Quantum free energy of a well with a radial sextic term at T = 1

With ħ and Boltzmann's constant 1, H = (p_x² + p_y²)/2 + V on the whole plane, and V = −2x² + (1/8)(x² + y²)³. Bound F = −T ln Z, where Z = tr e^(−H/T).

Bounds are rounded outwards (lower ones down, upper ones up), and the gaps between them come from the printed numbers, unless stated otherwise.

Expanded, V = (1/8)x⁶ + (3/8)x⁴y² + (3/8)x²y⁴ + (1/8)y⁶ − 2x².

Take a Gaussian state centred at 0 with covariances [5/8, 0; 0, 3/8] in position and [5/4, 0; 0, 5/4] in momentum. By Wick, ⟨x⁶⟩ = 1875/512, ⟨x⁴y²⟩ = 225/512, ⟨x²y⁴⟩ = 135/512, ⟨y⁶⟩ = 405/512 and ⟨x²⟩ = 5/8, so ⟨H⟩ = 5/4 + 1875/4096 + 675/4096 + 405/4096 + 405/4096 − 5/4 = 105/128. The covariances' product has eigenvalues (n + ½)² = 15/32, 25/32, and those Bose occupations give the entropy S = Σ[(n + 1)ln(n + 1) − n ln n] ≈ 1.32982. Any state has ⟨H⟩ − TS ≥ F (Gibbs–Bogoliubov), so F ≤ −0.5095.

Oscillator states |n,m⟩ of frequencies 4/3 and 2 have ⟨H⟩ ≈ 0.1318n³ + 0.1582n²m + 0.1055nm² + 0.03906m³ + 0.2769n² + 0.2637nm + 0.1113m² − 0.4378n + 1.210m + 0.2774, whose lowest values are 0.248, 0.277, 1.564, 1.638, 2.136, 3.455. By Peierls's inequality their Boltzmann factors sum to at most Z, so all those with n, m ≤ 17 together give F ≤ −0.7534.

From below, V = (83/392)x² + (867/392)y² − 4913/1372 + P with P = ((1/8)x² + (1/8)y² + 17/28)(x² + y² − 17/7)² ≥ 0. Dropping P lowers every level, and leaves a harmonic well with floor −4913/1372 and ω² = 83/196, 867/196. The floor plus Σ T ln(2 sinh(ω/2T)), about −3.5809 − 0.4121 + 0.9214, gives F ≥ −3.0716.

Golden–Thompson, tr e^(A+B) ≤ tr e^A e^B, puts F above its classical value: Z ≤ (T/2π) ∫e^(−V/T). The first factor is 0.15915, and interval arithmetic puts the integral at most 42.032, so F ≥ −1.9006.

Jensen's inequality for paths about their centroid (Feynman–Hibbs) smears V with variance 1/(12T) = 1/12 into (1/8)x⁶ + (3/8)x⁴y² + (3/8)x²y⁴ + (1/8)y⁶ + (3/16)x⁴ + (3/8)x²y² + (3/16)y⁴ − (31/16)x² + (1/16)y² − 47/288. The same formula then bounds Z from below, with an integral of at least 22.366, so F ≤ −1.2696.

Another split, picked for its gap in a larger basis, is V = (121/24)x² + (169/24)y² − 2197/108 + P with P = ((1/8)x² + (1/8)y² + 13/12)(x² + y² − 13/3)². Now keep P, and let Π project on the harmonic well's states of few quanta. The levels of ΠHΠ bound F from above. Replacing P by the smaller PΠ(ΠPΠ)⁻¹ΠP (Bazley–Fox) bounds it from below, and changes only finitely many harmonic levels, so the rest sum exactly. Gaps are relative to the estimated mean energy above V's minimum, Δ ≈ 3.19.
quanta | states | F ≥ | F ≤ | gap/Δ | time
1 | 3 | −11.257 | 1.027 | 385% | <0.01 s
2 | 6 | −8.313 | 0.182 | 266% | <0.01 s
4 | 15 | −3.149 | −0.761 | 75% | <0.01 s
6 | 28 | −1.422 | −1.243 | 5.6% | <0.01 s
8 | 45 | −1.344 | −1.331 | 0.41% | 0.01 s
12 | 91 | −1.34037 | −1.33980 | 0.018% | 0.03 s
16 | 153 | −1.340234 | −1.340201 | 0.0010% | 0.07 s
22 | 276 | −1.3402249 | −1.3402240 | 2.8×10⁻⁵% | 0.3 s
With 45 states the first levels lie in [−0.503, −0.493], [−0.28, −0.26], [1.241, 1.248], [1.45, 1.48], [1.74, 1.76], [2.94, 3.01]. With the first split, 45 states would leave an unrounded gap of 19% of Δ. That split's harmonic bound beats the first row's lower bound.

These are the bounds on F over a range of temperatures, with each simple method's parameters chosen anew.
T | harmonic: F ≥ | classical: F ≥ | 276 states | Gaussian: F ≤ | Peierls: F ≤ | Hibbs: F ≤
2 | −5.349 | −3.573 | [−3.248, −3.247] | −2.242 | −2.624 | −3.230
1 | −3.072 | −1.901 | [−1.341, −1.340] | −0.509 | −0.753 | −1.269
1/2 | −2.331 | −1.741 | [−0.765, −0.764] | −0.257 | −0.256 | −0.504
1/4 | −2.102 | −2.050 | [−0.585, −0.584] | −0.250 | −0.250 | 0.093